Bounds on ground-state correlations in the Hubbard model with exchange on the Lieb lattice at n = 1

Spin-½ electrons move on an infinite two-dimensional lattice with sites A, B and C in each cell. Each cell's bonds, with the far end's cell offset in brackets, are A–B, A–C, B–A(1,0), C–A(0,1). Coordination numbers are 4 for A, and 2 for B and C.

  H = Σ_bonds [−t T_ij + J S_i·S_j] + Σ_sites (U/2) q_i²,

with T_ij = Σ_σ (c†_iσ c_jσ + h.c.), q_i = n_i − 1 and S_i the spin at i. Here t = 1, J = 0.5 and U = 4. There is n = 1 electron per site, and e is the ground-state energy per site. What can be proved about ⟨q(A00)²⟩ and ⟨T(A00,B00)⟩ and about other local means, in any ground state averaged over the translations and point symmetries of H? Sites are named by position, so B10 is site B of cell (1,0).

Bounds and proved ranges are rounded outwards (lower ends down, upper ends up). Percentages and ratios come from the printed numbers.

Averaging also over spin rotations and the particle–hole symmetry changes none of the means bounded here. The state's expectation values (moments) have the given density, and obey four more kinds of constraint. Minimizing and maximizing a mean over all symmetric moments that do so is a semidefinite program, whose dual certifies the range.

Positivity: ⟨O†O⟩ ≥ 0 for every O on one bond, and for all linear combinations of the following. Operators are taken from windows: those of radius 0 to 4, counted in bonds, around the sites A00 B00 hold 2, 6, 12, 24 and 36 sites. The largest supplies c_i; b_i. That of radius 2 supplies S_i; {n_i, n_i²}; c_i c_i; c†_i c_j; c_i c_j; q_i c_j; S_i c_j; c†_i c_j c_j; S_i S_j. Here a pair i, j is a bond; b_iσ = (2n_i,−σ − 1)c_iσ. Adjoints and all spin components are included. These involve 780 moments and give e ≥ −0.870.

Energy: a ground state lies below every trial state. Uncorrelated sites, filled at random so as to minimize just the on-site terms, have energy 0. A Hartree–Fock state (local spins up to 0.42, a net spin of 0.17 per site) gives e ≤ −0.711. Separate strips holding 15/16 of the bonds, in matrix-product states of bond dimension 120, give e ≤ −0.755. So the moments' energy is held below −0.755.

Stationarity: ⟨[H, O]⟩ = 0 for every number-conserving O. A search among O of low degree gave seven independent equations with no new moments, raising the bound to −0.869.

Stability: the state is a ground state of H − μN for some chemical potential μ, so ⟨O†[H − μN, O]⟩ ≥ 0. This is imposed for linear combinations of one-site operators from the window of radius 2. Particle–hole symmetry allows μ = 0, so they may add or remove particles. For Hermitian O it is the sum rule ⟨[O, [H, O]]⟩ ≥ 0:
  O = q(A00) gives 4⟨T(A00,B00)⟩ ≥ 0;
  O = Sᶻ(A00) gives ⟨T(A00,B00)⟩ − (4/3)⟨S(A00)·S(B00)⟩ ≥ 0.

The table has the proved ranges as constraints are added, and then as some are weakened again.
constraints | ⟨q(A00)²⟩ | ⟨T(A00,B00)⟩ | seconds
single bonds and energy | 0.002 to 0.785 | 0.195 to 2.000 | <0.1
positivity and energy | 0.079 to 0.439 | 0.475 to 0.927 | 4
+ stationarity | 0.160 to 0.380 | 0.573 to 0.871 | 4
+ stability | 0.160 to 0.380 | 0.573 to 0.871 | 5
all four, with the mean-field ceiling −0.711 | 0.146 to 0.408 | 0.528 to 0.884 | 5
no energy ceiling | 0.048 to 0.429 | 0.164 to 0.894 | 5
no energy ceiling and no stability | 0.000 to 1.000 | −0.899 to 0.906 | 3
For ⟨q(A00)²⟩, stationarity narrows the range by 39%. With no ceiling it is 1.7 times as wide, and there stability cuts 62% of the range. For ⟨T(A00,B00)⟩, stationarity narrows the range by 34%. With no ceiling it is 2.4 times as wide, and there stability cuts 60% of the range.

With all constraints, and P_ij = c†_i↑ c†_i↓ c_j↓ c_j↑ + h.c., the proved ranges are these, beside uncertified values.
mean | bonds apart | proved range | best trial state | mean field
⟨q(A00)²⟩ | 0 | 0.160 to 0.380 | 0.217 | 0.278
⟨q(B00)²⟩ | 0 | 0.085 to 0.229 | 0.124 | 0.153
⟨T(A00,B00)⟩ | 1 | 0.573 to 0.871 | 0.679 | 0.731
⟨S(A00)·S(B00)⟩ | 1 | −0.326 to −0.149 | −0.241 | −0.189
⟨S(A00)·S(A01)⟩ | 2 | −0.249 to 0.250 | 0.070 | 0.112
⟨S(B00)·S(C00)⟩ | 2 | −0.367 to 0.250 | 0.142 | 0.174
⟨S(B00)·S(B10)⟩ | 2 | −0.386 to 0.250 | 0.143 | 0.174
⟨q(A00) q(B00)⟩ | 1 | −0.116 to 0.001 | −0.050 | −0.067
⟨q(A00) q(A01)⟩ | 2 | −0.150 to 0.135 | −0.003 | −0.001
⟨q(B00) q(C00)⟩ | 2 | −0.095 to 0.087 | −0.003 | −0.003
⟨q(B00) q(B10)⟩ | 2 | −0.112 to 0.104 | −0.003 | −0.003
⟨P(A00,B00)⟩ | 1 | 0.009 to 0.098 | 0.050 | 0.067

The sign of the spin correlation is antiferromagnetic for ⟨S(A00)·S(B00)⟩, and left open for ⟨S(A00)·S(A01)⟩, ⟨S(B00)·S(C00)⟩ and ⟨S(B00)·S(B10)⟩. The ranges exclude none of the mean-field values. The energy itself is known to 15% of the 0.755 gained over the uncorrelated sites: −0.869 ≤ e ≤ −0.755.